How a Zeeman field on H polarizes the rest of HAlF⁻

HAlF⁻ lies in the yz plane, with z pointing from Al to F and H on the +y side. It has Al–H = 1.74 Å, Al–F = 1.74 Å and ∠HAlF = 99°. Ĥ is the Coulomb Hamiltonian of 12 electrons (12 more are frozen) in 9 orbitals: 6a′² 7a′² 8a′² 2a″² 9a′² 10a′² of Hartree–Fock (RHF) in aug-cc-pVDZ, and the 3 virtual combinations closest to the STO-3G space. Its rounded integrals define a finite-basis problem, not the continuum one. Energies are in Eh, with totals counted from E(RHF) = −342.000 Eh. The Fock levels are 6a′ −1.317 (94% on F), 7a′ −0.454 (84% on F), 8a′ −0.405 (96% on F), 2a″ −0.398 (97% on F), 9a′ −0.251 (57% on H), 10a′ −0.053, 3a″ 0.416 (97% on Al), 11a′ 0.631 (85% on Al) and 12a′ 0.666 (73% on Al). Percentages are uncertified weights of orbitals on atoms and, below, of vectors in excitations i → a of the RHF determinant (only the largest are listed).

ψ is the lowest of 1316 ¹A′ states (in Cs), with energy E₀. Let O_b be the valence spin S_z on atom b, in Löwdin-orthogonalized projections of the valence STO-3G functions. Adding −εO_a to Ĥ, where a is H, changes ⟨O_b⟩ by εR_b to first order. Bound R_b, first when b is F. Bounds are rounded outwards. Widths are taken from the printed bounds; other table entries, intermediate steps and diagnostics use unrounded values.

As an exception, the self-response's ratio to the uncoupled one comes from the printed numbers. Its range is rounded outwards.

R_b = 2⟨f|K⁻¹|g⟩, where K = Ĥ − E₀, and f and g are O_aψ and O_bψ, both triplets. An untimed diagonalization, then verified, supplies ψ and the gap in K ⪰ Δ for each symmetry in which f has a part:
symmetry | states | lowest state | Δ | f consists of | ‖f‖ | ‖g‖ | ⟨f, g⟩
³A′ | 1680 | 93% 10a′ → 11a′ | 0.384 | 56% 9a′ → 12a′ and 18% 9a′ → 11a′ | 0.3356 | 0.3086 | −0.0025

For any x and y, with residuals r = f − Kx and s = g − Ky, J = ⟨f, y⟩ + ⟨x, s⟩ is off by ⟨r|K⁻¹|s⟩. As ‖2K⁻¹ − 1/Δ‖ ≤ 1/Δ, R_b lies in 2J + (⟨r, s⟩ ± ‖r‖‖s‖)/Δ (Barnsley–Robinson). With x = y = 0 this is (−0.002518 ± 0.3356×0.3086)/0.384 ≈ [−0.28, 0.27]. Taking x = f/ω, with f's mean excitation energy ω = 0.454, and y likewise, gives −0.0136 + (5.770×10⁻⁵ ± 0.04717×0.1545)/0.384 ≈ [−0.033, 0.006]. Later rows make J stationary in larger spaces: the span of O_cψ over all atoms c, or excitations of the determinant. Widths are relative to the uncertified R_b = −0.0140.
x and y | dimension | ms | 2J | centre shift | ± | R_b | relative width | R_a
x = y = 0 | 0 | 8 | 0 | −0.007 | 0.27 | [−0.28, 0.27] | 3930% | [0.00, 0.59]
x ∝ f, y ∝ g | 1 | 15 | −0.0136 | 0.0002 | 0.019 | [−0.033, 0.006] | 279% | [0.496, 0.508]
span of all O_cψ | 2 | 14 | −0.0136 | −0.0006 | 0.0189 | [−0.034, 0.005] | 279% | [0.496, 0.508]
singles | 11 | 31 | −0.013 | −0.003 | 0.054 | [−0.08, 0.04] | 857% | [0.47, 0.60]
up to doubles | 107 | 32 | −0.0138 | −0.0002 | 0.0341 | [−0.049, 0.021] | 500% | [0.48, 0.59]
up to triples | 502 | 41 | −0.01397 | −0.00005 | 0.00145 | [−0.0155, −0.0125] | 21% | [0.5042, 0.5089]
up to quadruples | 1147 | 110 | −0.01398 | 0.000006 | 0.000234 | [−0.01421, −0.01373] | 3.4% | [0.50464, 0.50538]
up to quintuples | 1590 | 210 | −0.0139774 | −0.0000001 | 0.0000005 | [−0.013979, −0.013977] | 0.014% | [0.504733, 0.504740]

The 2 vectors made from the correlated ψ give an interval 1.8 times narrower than the 107 excitations of the determinant.

For all atoms, beside the uncertified sum over uncoupled RHF orbitals:
b | bonds from H | ⟨f, g⟩ | uncoupled | x ∝ f, y ∝ g | span of all O_cψ | up to quintuples | first of all the trial spaces to fix the sign
H | 0 | 0.1127 | 0.224 | [0.496, 0.508] | [0.496, 0.508] | [0.504733, 0.504740] | x ∝ f, y ∝ g
Al | 1 | −0.1101 | −0.217 | [−0.517, −0.458] | [−0.508, −0.468] | [−0.490763, −0.490755] | x ∝ f, y ∝ g
F | 2 | −0.0025 | −0.007 | [−0.033, 0.006] | [−0.034, 0.005] | [−0.013979, −0.013977] | up to triples

Alternation of the sign with the number of bonds provably fails at F. By the best bounds on R_a, the self-response is 2.25 to 2.26 times the uncoupled one.